Delsarte–Yudin and Cohn–Woo three-point bounds for 37 axes on ℝP⁴ with the Gaussian core exp(−5r²)

N = 37 undirected axes in ℝ⁵ act as classical particles. Two at an angle θ have the distance r = sin θ. The energy E sums exp(−5r²) over all 666 pairs, and E₀ is its minimum.

Bounds are rounded outwards (lower ones down, upper ones up). The percentages that pairs and triples leave or close come from the printed bounds.

With t = cos²θ, a pair has f(t) = exp(5t − 5). The zonal polynomials of ℝP⁴ are P₁ = (5t − 1)/4, P₂ = (21t² − 14t + 1)/8, P₃ = (429t³ − 495t² + 135t − 5)/64, P₄ = (2431t⁴ − 4004t³ + 2002t² − 308t + 7)/128, … By the addition theorem, each structure factor S_k = 1 + (2/37) Σ_pairs P_k(t) is a sum of squares. For h = Σ c_k P_k,
E = 684.5 c₀ − 18.5 h(1) + Σ_pairs (f − h) + 18.5 Σ_(k≥1) c_k S_k,
so E₀ ≥ 684.5 c₀ − 18.5 h(1) if h ≤ f and c₁, c₂, … ≥ 0.

Where should h touch f? The uniform moments are ⟨t^j⟩ = 1/5, 3/35, 1/21, 1/33, … If S₁ to S_m vanished, a particle's 36 partners would have Σ t^j = 37⟨t^j⟩ − 1 = 32/5, 76/35, 16/21, 4/33, … up to j = m. Rule m, the Gauss or Radau quadrature for these sums, puts w partners at each root t of a polynomial. As f's derivatives are nonnegative, its Hermite interpolant there is an h ≤ f. Each has c_k ≥ 0, and proves E₀ ≥ 18.5 Σ w f. The last column is the rule's own 1 + Σ w P_(m+1)(t), which no real configuration can make negative. All entries are calculated from the unrounded t and w.
m | polynomial | t (w) | f(t) | lower bound | S_(m+1)
1 | 45t − 8 | 0.178 (36) | 0.01639 | 10.91 | −2.7
2 | t(56t − 19) | 0 (17.14), 0.339 (18.86) | 0.006738, 0.03675 | 14.961 | −0.17
3 | 231t² − 84t + 1 | 0.012 (18.43), 0.351 (17.57) | 0.007166, 0.03903 | 15.130 | 2.8
At m = 4, the rule has a root outside (0, 1). Rule 3 has S₅ = 0.23, S₆ = 0.54, S₇ = 1.7, S₈ = 0.90, S₉ = 0.75, and nothing negative up to k = 16, so by duality those degrees add nothing.

For an explicit h of degree 3, round the nodes to 0.01, 0.01, 0.35, 0.35 (doubled where h is tangent). Calculated unrounded and shown to 6 decimals, f's divided differences are
order 0: 0.007083, 0.007083, 0.038774, 0.038774
order 1: 0.035417, 0.093208, 0.193871
order 2: 0.169974, 0.296067
order 3: 0.370862
h = 0.007083 + 0.035417(t − 0.01) + 0.169974(t − 0.01)² + 0.370862(t − 0.01)²(t − 0.35)
= 0.006733 + 0.034651t + 0.032755t² + 0.370862t³
= 0.034131 + 0.180049 P₁ + 0.175494 P₂ + 0.055327 P₃.
Here f − h = (t − 0.01)²(t − 0.35)² f⁽⁴⁾(ξ)/24 ≥ 0, h(1) = 0.445001 and E₀ ≥ 15.13.

Could real particles follow rule 3? Call its shells A, B. The polynomials ℓ_a = Σ ℓ_ak P_k that are 1 on shell a and 0 on the others are 0.4464 − 2.3599 P₁, 0.5536 + 2.3599 P₁. Sums of their products would be uniform averages, so a pair in shell c, at t, would carry 37 Σ ℓ_ak ℓ_bk P_k(t)/n_k − ℓ_a(1)δ_bc − ℓ_b(1)δ_ac triangles with the other sides a and b, where n_k = 1, 14 counts harmonics. The table uses the unrounded t and ℓ.
ab on c | Gram determinant (best signs) | count
AA on A | 0.966 | 7.746
AB on A | 0.639 | 9.683
BB on A | 0.363 | 7.888
AA on B | 0.639 | 10.156
AB on B | 0.363 | 8.273
BB on B | 0.363 | 8.298
The counts aren't all integers.

For three distinct particles x, y, z let u = x·y, v = x·z, p = y·z − uv and q = (1 − u²)(1 − v²). The zonal polynomials of the azimuths about x become Q₀ = 1, Q₁ = p, Q₂ = (4p² − q)/3, Q₃ = 2p³ − pq, Q₄ = (16p⁴ − 12p²q + q²)/5, Q₅ = (16p⁵ − 16p³q + 3pq²)/3, … Averaged over triples, for i, j of the parity of k, M_k[i, j] = 35⟨u^i v^j Q_k⟩ + ⟨u^(i+j) (1 − u²)^k⟩ is positive semidefinite, by the same addition theorem, and the Gram determinant requires q ≥ p². A semidefinite program adds this up to total degree D, and interval arithmetic verifies its bound.
D | moments | nearest shells t (w) with w > 0.06, uncertified | lower bound | seconds
12 | 33 | 0 (1.7), 0.01 (16.7), 0.35 (17.5) | 15.131 | 0.2
16 | 63 | 0.0002 (7.1), 0.02 (11.4), 0.23 (1.1), 0.36 (16.4) | 15.184 | 0.6
20 | 107 | 0.01 (14.2), 0.06 (4.9), 0.36 (16.8) | 15.218 | 2.9
24 | 168 | 0.01 (15.2), 0.08 (4.3), 0.36 (16.5) | 15.228 | 26

The best of 1000 numerical descents has, numerically, 3 kinds of site (24 + 12 + 1). Its pairs lie at t = 0 (×174), 0.013 (×96), 0.066 (×72), 0.236 (×12), 1/4 (×48), 0.257 (×24), 0.372 (×144), 0.395 (×96), where f = 0.006738, 0.007196, 0.009372, 0.02197, 0.02352, 0.02434, 0.04319, 0.04855 (at the unrounded t). Its verified energy gives 15.228 ≤ E₀ ≤ 15.394. Random positions average 27.25, so the correlation energy (the amount that the upper bound saves) is 11.86. Pairs alone leave 2.2% of the correlation energy. Triples close 0.4% of that at D = 12, 20.5% at D = 16, 33.3% at D = 20 and 37.1% at D = 24, leaving 1.4%.

At D = 20 the gain over pairs (uncertified) falls to 63% without M₁, 81% without M₂, 86% without M₃ and 76% without M₄. It stays above 95% without any one of q ≥ p², M₀ and M₅. These tests don't cover the other constraints. At D = 24, S₁ to S₅ are 0.00020, 0, 0.082, 2.6, 0.36 in the relaxed optimum (where 0 means under 10⁻⁴) and 0.0023, 0.035, 0.088, 2.6, 0.33 in the trial.